Effective mass along ∇x from the ground state's density, in a body-centred tetragonal lattice with space group I4mm

In the infinite continuum, H = −∇² + (∇²√ρ)/√ρ has ground state √ρ, where

ρ = 1 + 0.3 C₁ − 0.25 C₂
C₁ = cos x sin z + cos y sin z
C₂ = sin 2z

The coordinates are the phases of the reciprocal basis vectors, in which ∇² = ∂x² + ∂y² + 0.75∂z². For small k along ∇x the lowest band is φ|k|². Bound φ = m/m*, which is also a mean-field condensate's superfluid fraction at this density.

Bounds are rounded outwards (lower ones down, upper ones up). Percentages come from the printed numbers.

For periodic u, the state √ρ exp(iκ(x + u)) has energy κ²J, where J = ⟨ρ|∇(x + u)|²⟩ is a mean over the cell. The best u is exact to order κ², so φ = min J. Subdividing the cell proves 0.26 ≤ ρ ≤ 1.74, so φ ≥ 0.26. By Cauchy–Schwarz, any conserved current also gives a lower bound. A uniform one gives φ ≥ 1/⟨1/ρ⟩ ≥ 0.90, and straight streamlines (Leggett) the mean of each line's harmonic mean, φ ≥ 0.97. At fixed x, ρ averages to 1, so no u(x) improves on φ ≤ 1.

Any u has a residual r = ∇·ρ∇(x + u), and correcting it would lower J by exactly ⟨r (−∇·ρ∇)⁻¹ r⟩. Replacing ρ there by its extremes puts the minimum between J − R/0.26 and J − R/1.74, where R = ⟨r (−∇²)⁻¹ r⟩. These seven waves are needed, with −∇²f = tf:

wave | t | mean square
f₁ = sin x sin z | 1.75 | 1/4
f₂ = sin x cos z | 1.75 | 1/4
f₃ = sin x cos y | 2 | 1/4
f₄ = sin 2x | 4 | 1/2
f₅ = sin x cos y cos 2z | 5 | 1/8
f₆ = sin 2x cos 2z | 7 | 1/4
f₇ = sin x cos 3z | 7.75 | 1/4

∇x·∇C₁ = −f₁ and ∇x·∇C₂ = 0. So u = 0 has r = −0.3 f₁ and R = 0.3²×(1/4)/1.75 ≈ 0.01286, giving 0.950 ≤ φ ≤ 0.993, which gains nothing from below. Next vary u in f₁.

−∇·(C₁∇f₁) = (1/2) f₃ + (1/2) f₄ − (5/4) f₅ − (7/8) f₆
−∇·(C₂∇f₁) = (1/8) f₂ − (13/8) f₇

With coefficient c₁, J = 1 + 0.15 c₁ + 0.4375 c₁². Near its minimum, u = −0.17 f₁ has J ≈ 0.98714 and
r = −0.0025 f₁ − 0.0053125 f₂ + 0.0255 f₃ + 0.0255 f₄ − 0.06375 f₅ − 0.044625 f₆ + 0.0690625 f₇.
Then R ≈ 0.000494 (its largest parts being 31% from f₇, 21% from f₅ and 16% from f₄), so 0.9852 ≤ φ ≤ 0.9869. The best u has the symmetry of ∇x·∇ρ, and all such waves up to a cutoff give:

symmetrized waves in u | J ≤ | φ ≥ | φ ≤ | width/(1 − φ) | time
2 with t ≤ 1.75 | 0.9872 | 0.9852 | 0.9869 | 13% | 0.8 ms
6 with t ≤ 5 | 0.98687 | 0.98587 | 0.98672 | 6.3% | 0.7 ms
14 with t ≤ 7.75 | 0.986591 | 0.986502 | 0.986578 | 0.57% | 0.8 ms
33 with t ≤ 13.75 | 0.986582 | 0.986516 | 0.986572 | 0.42% | 0.9 ms
75 with t ≤ 23.75 | 0.9865616 | 0.9865582 | 0.9865611 | 0.022% | 1 ms
167 with t ≤ 43 | 0.98656050 | 0.98656030 | 0.98656047 | 0.0013% | 3 ms

So 1.01362261 ≤ m*/m ≤ 1.01362279. Second order in ρ − 1 gives 1 − 0.01286, which is provably too high, by about 4.3% of 1 − φ. Along ∇z, φ lies in [0.9459, 0.9460], so that direction is heavier.

Changing the modulation gives:

ρ | second order | certified φ
1 + 0.15 C₁ − 0.125 C₂ | 0.9968 | [0.9967, 0.9968]
1 − 0.25 C₂ | 1 | 1
1 + 0.3 C₁ | 0.9871 | [0.9867, 0.9868]